CH⁶⁺ at a bond length of 0.4: a lower bound from the local energy, built term by term

An electron moves around two fixed nuclei on the z axis: A, of charge 6, at z = −0.2, and B, of charge 1, at z = 0.2. Its distances are a from A and b from B. E is the ground-state energy. In atomic units, without the constant Coulomb energy between A and B,
  H = −∇²/2 + V, with V = −6/a − 1/b.
A large variational calculation gives E ≈ −20.4806 (computed), and the continuum starts at 0. The task is to prove a lower bound without a basis set.

The configurations are |a − b| ≤ 0.4 ≤ a + b. Let c = (a² + b² − 0.16)/(2ab), the cosine of the angle between the directions to A and B. The lowest state is unique and has no nodes, so it is a function of a and b. With Δ = ∇²,
  |∇a|² = 1, |∇b|² = 1, ∇a·∇b = c, Δa = 2/a, Δb = 2/b.

The local energy of φ = exp(−S) is
  W = Hφ/φ = V + ΔS/2 − |∇S|²/2.
For any state ψ of this form, integration by parts gives ⟨ψ|H − W|ψ⟩ = ∫|∇ψ − ψ∇φ/φ|²/2 ≥ 0, so E ≥ inf W (Barta's inequality). Here S must be finite inside the region. It may have cusps, but no kink across a surface, which would add a delta function to W. W is concave in the coefficients of S, so optimizing them is a convex problem with one constraint for each configuration, and only a few constraints are active. Adding a multiple of f to S changes W at the rate Δf/2 − ∇S·∇f. It can raise the best bound by at most its coefficient times the sum of these rates, weighted by the active constraints' Lagrange multipliers. Limits are for ε → 0⁺. Where W diverges, the constraint is that its leading coefficient is not negative, and the rates are those of that coefficient. The rates use the printed coefficients. Multipliers and optimized values are only computed. The multipliers add up to 1, apart from those where W diverges, and negligible ones are left out. “Proved” means that W ≥ the bound, with its denominators cleared, was verified rigorously for all configurations by Bernstein subdivision. Proved bounds are rounded down, and the gaps and their percentages come from the bounds and E as printed.

Start with S = αa + βb, for which
  W = (α − 6)/a + (β − 1)/b − α²/2 − β²/2 − αβc.
With β = 1 and α = 6, E ≥ −24.5 is proved, which leaves a gap of 4.0 to the computed E.
At the optimum, the active constraints are:
  (1) a = 0.2, b = 0.6 (on the axis, on the side of A): W = −α²/2 − αβ − β²/2 + 5α + 5β/3 − 95/3, multiplier 1
  (2) a = 0.4 + ε, b = ε (at B): εW → β − 1, multiplier 5.3
  (3) a = ε, b = 0.4 + ε (at A): εW → α − 6, multiplier 2
Constraint (1) lies on a = b − 0.4, where
  W = (β − 1)/b − (α + β)²/2 + 5(α − 6)/(5b − 2).

Each new term comes from a scan of simple ones, with constants sized from the variational wave function. Every candidate in turn is added, with all the coefficients roughly optimized, and one is picked by how much of the gap it closes, with a penalty for a long Δf. The other candidates shown are sampled afterwards, favouring those that gain, but leaving out any that beat it or nearly tie. Pairs of the candidates shown are tried too, though some may be skipped. A pair is kept only if it looks clearly better than those tried that include the term picked and have no tiny coefficient. The search also tries dropping a term that it added earlier, or changing any constant in it. These tries are reported only when they are adopted.

Round 1. About 17 candidates are tried for a term γf, including these:
  f = a²/(0.3 + a), Δf = 6/(0.3 + a) − 6a/(0.3 + a)² + 2a²/(0.3 + a)³.
  f = (a − b)⁶, Δf = 12(a − b)⁵/a − 12(a − b)⁵/b + 60(1 − c)(a − b)⁴.
  f = (a − b)², Δf = 12 − 4a/b − 4b/a − 4c.
  f = a²/(1 + a), Δf = 6/(1 + a) − 6a/(1 + a)² + 2a²/(1 + a)³.
  f = ln(0.9 + a − b), Δf = 2/(a(0.9 + a − b)) − 2/(b(0.9 + a − b)) + 2(c − 1)/(0.9 + a − b)².
  f = b²/(0.2 + b²), Δf = −10(5b² − 3)/(1 + 5b²)³.
With all the coefficients optimized again:
  f | rates at (1), (2), (3) | weighted sum | best γ | bound
  a²/(0.3 + a) | −0.56, 0, 0 | −0.56 | no gain (meaning under about 1% of what is left to gain)
  (a − b)⁶ | −0.20, −0.061, −0.061 | −0.65 | −7.1 | −22.1
  (a − b)² | −2.7, −0.8, −0.8 | −8.5 | −0.52 | −21.0
  a²/(1 + a) | −0.032, 0, 0 | −0.032 | no gain
  ln(0.9 + a − b) | 6.7, −0.77, 2 | 6.6 | 0.69 | −21.6
  b²/(0.2 + b²) | −5.1, 0, 0 | −5.1 | no gain
Keep (a − b)², so that S = αa + βb + γ(a − b)².
With γ = −0.52, β = 0.61 and α = 5.68, E ≥ −21.02 is proved, which leaves a gap of 0.54.
At the optimum, the active constraints are:
  (1) a = 0.153, b = 0.437 (on the side of A): multiplier 0.91
  (2) a = 0.49, b = 0.09 (on the axis, on the side of B): multiplier 0.09
Constraint (2) lies on a = 0.4 + b, where
  W = (5β − 4γ − 5)/(5b) − (α + β)²/2 + (5α + 4γ − 30)/(2 + 5b).

Round 2. About 16 candidates are tried for a term δf, including these:
  f = ln(0.9 + a − b).
  f = a², Δf = 6. It makes ε²W → −2δ² at a = 1/ε + 0.4, b = 1/ε, so δ = 0.
  f = a²/(0.3 + a).
  f = (a − b)⁶.
  f = ln(0.1 + b²), Δf = 6/(0.1 + b²) − 4b²/(0.1 + b²)².
  f = b²/(0.1 + b²), Δf = 6/(0.1 + b²) − 14b²/(0.1 + b²)² + 8b⁴/(0.1 + b²)³.
  f = ab, Δf = 2a/b + 2b/a + 2c. It makes ε²W → −2δ² at a = 1/ε + 0.4, b = 1/ε, so δ = 0.
With all the coefficients optimized again:
  f | rates at (1), (2) | weighted sum | best δ | bound
  ln(0.9 + a − b) | −0.12, −7.0 | −0.74 | −0.39 | −20.78
  a²/(0.3 + a) | 1.2, −3.5 | 0.78 | 0.14 | −20.92
  (a − b)⁶ | 0.11, −0.56 | 0.050 | 1.3 | −20.96
  ln(0.1 + b²) | −2.4, 16 | −0.74 | −0.059 | −21.00
  b²/(0.1 + b²) | −2.4, 13 | −1.0 | −0.087 | −20.93
Keep ln(0.9 + a − b), so that S = αa + βb + γ(a − b)² + δ ln(0.9 + a − b).
With δ = −0.4, γ = −0.82, β = 0.07 and α = 6.17, E ≥ −20.79 is proved, which leaves a gap of 0.31.
At the optimum, the active constraints are:
  (1) a = 0.19, b = 0.4 (on the side of A): multiplier 0.76
  (2) a = 0.095, b = 0.495 (on the axis, on the side of A): multiplier 0.19
  (3) a = 0.5, b = 0.1 (on the axis, on the side of B): multiplier 0.05

Round 3. About 14 candidates are tried for a term ηf, including these:
  f = ln(0.1 + b²).
  f = (a − b)⁶.
  f = b²/(0.1 + b²).
  f = a²/(1 + a).
  f = ln(0.5 + b²), Δf = 6/(0.5 + b²) − 4b²/(0.5 + b²)².
  f = 1/(a + b), Δf = −8/(25ab(a + b)³).
With all the coefficients optimized again:
  f | rates at (1), (2), (3) | weighted sum | best η | bound
  ln(0.1 + b²) | 1.5, −13, 14 | −0.63 | −0.063 | −20.762
  (a − b)⁶ | 0.048, −0.52, −0.49 | −0.087 | −1.7 | −20.659
  b²/(0.1 + b²) | −1.2, −5.1, 11 | −1.3 | −0.060 | −20.721
  a²/(1 + a) | 0.37, 1.5, −2.1 | 0.46 | 0.14 | −20.736
  ln(0.5 + b²) | 1.7, −5.1, 3.4 | 0.49 | 0.086 | −20.759
  1/(a + b) | 12, 19, 20 | 14 | 0.0071 | −20.688
Keep (a − b)⁶, so that S = αa + βb + γ(a − b)² + δ ln(0.9 + a − b) + η(a − b)⁶.
With η = −1.7, δ = −0.6, γ = −0.87, β = −0.23 and α = 6.445, E ≥ −20.663 is proved, which leaves a gap of 0.18.
At the optimum, the active constraints are:
  (1) a = 0.24, b = 0.35 (on the side of A): multiplier 0.5
  (2) a = 0.12, b = 0.47 (on the side of A): multiplier 0.47
  (3) a = 0.486, b = 0.108 (on the side of B): multiplier 0.03

Round 4. About 13 candidates are tried for a term ζf, including these:
  f = a². It makes ε²W → −2ζ² at a = 1/ε + 0.4, b = 1/ε, so ζ = 0.
  f = ab. It makes ε²W → −2ζ² at a = 1/ε + 0.4, b = 1/ε, so ζ = 0.
  f = 1/(a + b).
  f = ln(0.45 + a − b), Δf = 2/(a(0.45 + a − b)) − 2/(b(0.45 + a − b)) + 2(c − 1)/(0.45 + a − b)².
With all the coefficients optimized again:
  f | rates at (1), (2), (3) | weighted sum | best ζ | bound
  1/(a + b) | 11, 16, 18 | 14 | 0.0074 | −20.570
  ln(0.45 + a − b) | −18, 9.5, −9.8 | −4.8 | −0.0023 | −20.651
Keep 1/(a + b), so that S = αa + βb + γ(a − b)² + δ ln(0.9 + a − b) + η(a − b)⁶ + ζ/(a + b).
With ζ = 0.007, η = −1.7, δ = −0.62, γ = −0.88, β = −0.231 and α = 6.487, E ≥ −20.574 is proved, which leaves a gap of 0.093.

So far, S = 6.487a − 0.231b − 0.88(a − b)² − 0.62 ln(0.9 + a − b) − 1.7(a − b)⁶ + 0.007/(a + b)
gives E ≥ −20.574. The gap is 2.3% of the first one, and 0.46% of the binding energy. Optimized, all the terms give −20.570, and leaving out one that was added earlier would give:
  without (a − b)²: −21.47
  without ln(0.9 + a − b): −20.87
  without (a − b)⁶: −20.69

The search went further. Those steps are left out, as each gained little or was not proved, but they did lead to a better bound. The best one proved is E ≥ −20.566, which leaves a gap of 0.085, and comes from
  S = 6.472a − 0.218b − 0.863(a − b)² − 0.6 ln(0.9 + a − b) − 2(a − b)⁶ + 0.007/(a + b) − 0.002 ln(0.45 + a − b).